The best order of 4 unequal ions in a linear harmonic trap

4 classical particles move on the x axis: 2 of kind A (charge q = 1, trap energy 0.5x² − 0.5x), 1 of kind B (charge q = 2, trap energy x² + 0.2x) and 1 of kind C (charge q = 2, trap energy x² − 0.4x). A pair at distance r adds qq′/r. Find the order in the ground state, and enclose its energy E₀.

Bounds, including the cost of other orders, are rounded outwards (lower ones down, upper ones up), and the closest rival's energy down and its slack up. Percentages come from the printed bounds.

In a fixed order each pair energy is convex in x′ − x, so it lies above its tangent at trial positions, a constant force qq′/r². The particles then decouple. With G the net force on one from the others and the linear term, minimizing kx²/2 − Gx, where k = q, gives E ≥ E_trial − Σ (kx − G)²/(2k) for that whole order. Take BCAA at −1.3, 0.1, 1.3, 2.2. For each later particle, a row gives the distance, the pair energy and the force on that particle.
B₁ | 1.4, 2.857, 2.041 | 2.6, 0.769, 0.296 | 3.5, 0.571, 0.163
C₂ | 1.2, 1.667, 1.389 | 2.1, 0.952, 0.454
A₃ | 0.9, 1.111, 1.235
particle | G | kx | slack
B₁ | −2.7 | −2.6 | 0.0025
C₂ | 0.598 | 0.2 | 0.040
A₃ | 0.95 | 1.3 | 0.061
A₄ | 2.352 | 2.2 | 0.012
The rows' pair energies sum to 4.197 + 2.619 + 1.111, and the trap adds 2.915. The minimum for BCAA is therefore in [10.72, 10.85].

trial for BCAA | lower | upper | gap/E₀
equal spacing 1.2 from −1.2, matched to the equilibrium | 9.9 | 11.1 | 11%
equilibrium rounded to 0.1 | 10.72 | 10.85 | 1.2%
equilibrium rounded to 0.01 | 10.8255 | 10.8278 | 0.021%
equilibrium rounded to 0.001 | 10.827399 | 10.827410 | 0.00010%

The closest rival, BACA, taken at −1.3, −0.1, 0.9, 2.1, has the unbalanced forces 0.012, −0.218, 0.038, 0.169, so it can't go below its energy less its slack, 11.284 − 0.039 = 11.245. Certifying all 12 orders at their equilibria, in interval arithmetic, took under 0.01 s.
rank | order | spacings | E, at least
1 | BCAA | 1.44, 1.13, 0.95 | 10.827408
2 | BACA | 1.18, 1.03, 1.25 | 11.277
3 | CBAA | 1.31, 1.15, 0.96 | 11.651
4 | BAAC | 1.16, 0.81, 1.02 | 11.94
5 | ABCA | 1.09, 1.35, 1.27 | 12.00
6 | CABA | 1.08, 0.97, 1.28 | 12.55
7 | ABAC | 1.08, 1.09, 1.05 | 12.64
8 | ACBA | 1.11, 1.24, 1.29 | 12.77
9 | AABC | 0.87, 0.96, 1.36 | 13.45
10 | CAAB | 1.07, 0.77, 0.96 | 13.67
11 | ACAB | 1.11, 1.02, 0.98 | 13.88
12 | AACB | 0.88, 0.97, 1.24 | 14.23
The first equilibrium's energy is at most 10.827409. So 10.827408 ≤ E₀ ≤ 10.827409, and the ground state is BCAA. Any other order costs at least 0.44 more, about 4.1% of E₀.